Delsarte–Yudin bounds for 48 pure states on ℂP² with the frame potential (1 − r²)⁷

N = 48 pure states of a system with 3 levels act as classical particles. Unit vectors x and y have the distance r = √(1 − |⟨x,y⟩|²). The energy E sums (1 − r²)⁷ over all 1128 pairs, and E₀ is its minimum.

Bounds are rounded outwards (lower ones down, upper ones up). Gaps come from the printed bounds, and shares of the gap are rounded so that they add up.

With t = |⟨x,y⟩|², a pair has f(t) = t⁷. The zonal polynomials of ℂP² are P₁ = (3t − 1)/2, P₂ = (10t² − 8t + 1)/3, P₃ = (35t³ − 45t² + 15t − 1)/4, P₄ = (126t⁴ − 224t³ + 126t² − 24t + 1)/5, P₅ = (462t⁵ − 1050t⁴ + 840t³ − 280t² + 35t − 1)/6, … By the addition theorem, each structure factor S_k = 1 + (1/24) Σ_pairs P_k(t) is a sum of squares. For h = Σ c_k P_k,
E = 1152 c₀ − 24 h(1) + Σ_pairs (f − h) + 24 Σ_(k≥1) c_k S_k,
so E₀ ≥ 1152 c₀ − 24 h(1) if h ≤ f and c₁, c₂, … ≥ 0.

Where should h touch f? The uniform moments are ⟨t^j⟩ = 1/3, 1/6, 1/10, 1/15, 1/21, … If S₁ to S_m vanished, a particle's 47 partners would have Σ t^j = 48⟨t^j⟩ − 1 = 15, 7, 19/5, 11/5, 9/7, … up to j = m. Rule m, the Gauss or Radau quadrature for these sums, puts w partners at each root t of a polynomial. As f's derivatives are nonnegative, its Hermite interpolant there is an h ≤ f. Each has c_k ≥ 0, and proves E₀ ≥ 24 Σ w f. The last column is the rule's own 1 + Σ w P_(m+1)(t), which no real configuration can make negative. All entries are calculated from the unrounded t and w.
m | polynomial | t (w) | f(t) | lower bound | S_(m+1)
1 | 47t − 15 | 0.319 (47) | 0.0003373 | 0.3 | −7.4
2 | t(15t − 7) | 0 (14.86), 7/15 (32.14) | 0, 0.004820 | 3.71 | −4.7
3 | 65t² − 46t + 5 | 0.134 (27.21), 0.574 (19.79) | 7.802×10⁻⁷, 0.02043 | 9.70 | −1.2
4 | t(25t² − 20t + 3) | 0 (5.33), 1/5 (25), 3/5 (16.67) | 0, 1.280×10⁻⁵, 0.02799 | 11.205 | 1.4
At m = 5, 35t³ − 15t² − 5t + 1 has a root outside (0, 1). Rule 4 has S₆ = 3.5, S₇ = −1.4, S₈ = 1.2, S₉ = 1.2, S₁₀ = 1.4.

For an explicit h of degree 4, round the nodes to 0, 0.2, 0.2, 0.6, 0.6 (doubled where h is tangent). Calculated unrounded and shown to 6 decimals, f's divided differences are
order 0: 0, 0.000013, 0.000013, 0.027994, 0.027994
order 1: 0.000064, 0.000448, 0.069952, 0.326592
order 2: 0.00192, 0.17376, 0.6416
order 3: 0.2864, 1.1696
order 4: 1.472
h = 0.000064t + 0.00192t(t − 0.2) + 0.2864t(t − 0.2)² + 1.472t(t − 0.2)²(t − 0.6)
= −0.024192t + 0.29952t² − 1.1856t³ + 1.472t⁴
= 0.021429 + 0.117986 P₁ + 0.200325 P₂ + 0.163576 P₃ + 0.058413 P₄.
Here f − h = t(t − 0.2)²(t − 0.6)² f⁽⁵⁾(ξ)/120 ≥ 0, h(1) = 0.56173 and E₀ ≥ 11.20.

Rule 4 violates S₇ ≥ 0. Linear programs go further, with h ≤ f proved in interval arithmetic.
degree | k > 4 held at S_k ≈ 0 | nearest shells t (w) with w ≥ 0.01, uncertified | lower bound | next S_k ≤ −0.002 (k ≤ 18) | seconds
7 | 7 | 0.035 (8.7), 0.223 (22.14), 0.604 (16.16) | 11.336 | S₈ = −0.19 | 0.05
8 | 7, 8 | 0.061 (7.98), 0.23 (20.91), 0.604 (16.07) | 11.353 | – | 0.07

The best of 1000 numerical descents has, numerically, 16 kinds of site, with t from 0.002 to 0.684. Its verified energy gives 11.353 ≤ E₀ ≤ 11.795. Relative to the upper bound, the gap is 97% at degree 1, 69% at 2, 18% at 3, 5.0% at 4, 3.9% at 7 and 3.7% at 8.

Of the remaining gap of 0.442, Σ (f − h) supplies 53.1% (all shares are uncertified, and from unrounded values). Here the trial's pairs are assigned to the relaxed optimum's nearest shell in t:
r | partners, relaxed | partners, trial | share of gap
0.629 | 16.1 | 16.5 | 44.7%
0.878 | 20.9 | 18.5 | 7.8%
0.969 | 7.98 | 9.5 | 0.5%
1.000 | 2.03 | 2.5 | 0.1%
The S_k supply 46.9%. Forbidding P_k at degree 8 adds the last column to the relative gap. A 0 means zero within the solvers' tolerance.
k | c_k | relaxed S_k | trial S_k | share of gap | loss
1 | 0.118 | 0 | 3.9×10⁻⁵ | under 0.1% | 96%
2 | 0.201 | 0 | 0.0016 | 1.8% | 88%
3 | 0.164 | 0 | 0.0037 | 3.3% | 62%
4 | 0.0599 | 0 | 0.026 | 8.5% | 11%
5 | 0 | 1.7 | 2.0 | 0% | 0
6 | 0 | 2.6 | 1.7 | 0% | 0
7 | 0.00836 | 0 | 0.43 | 19.4% | 1.3%
8 | 0.00413 | 0 | 0.62 | 13.9% | 0.15%

No slack term can exceed the gap, so a ground state has S₁ ≤ 0.442/(24c₁) ≤ 0.16.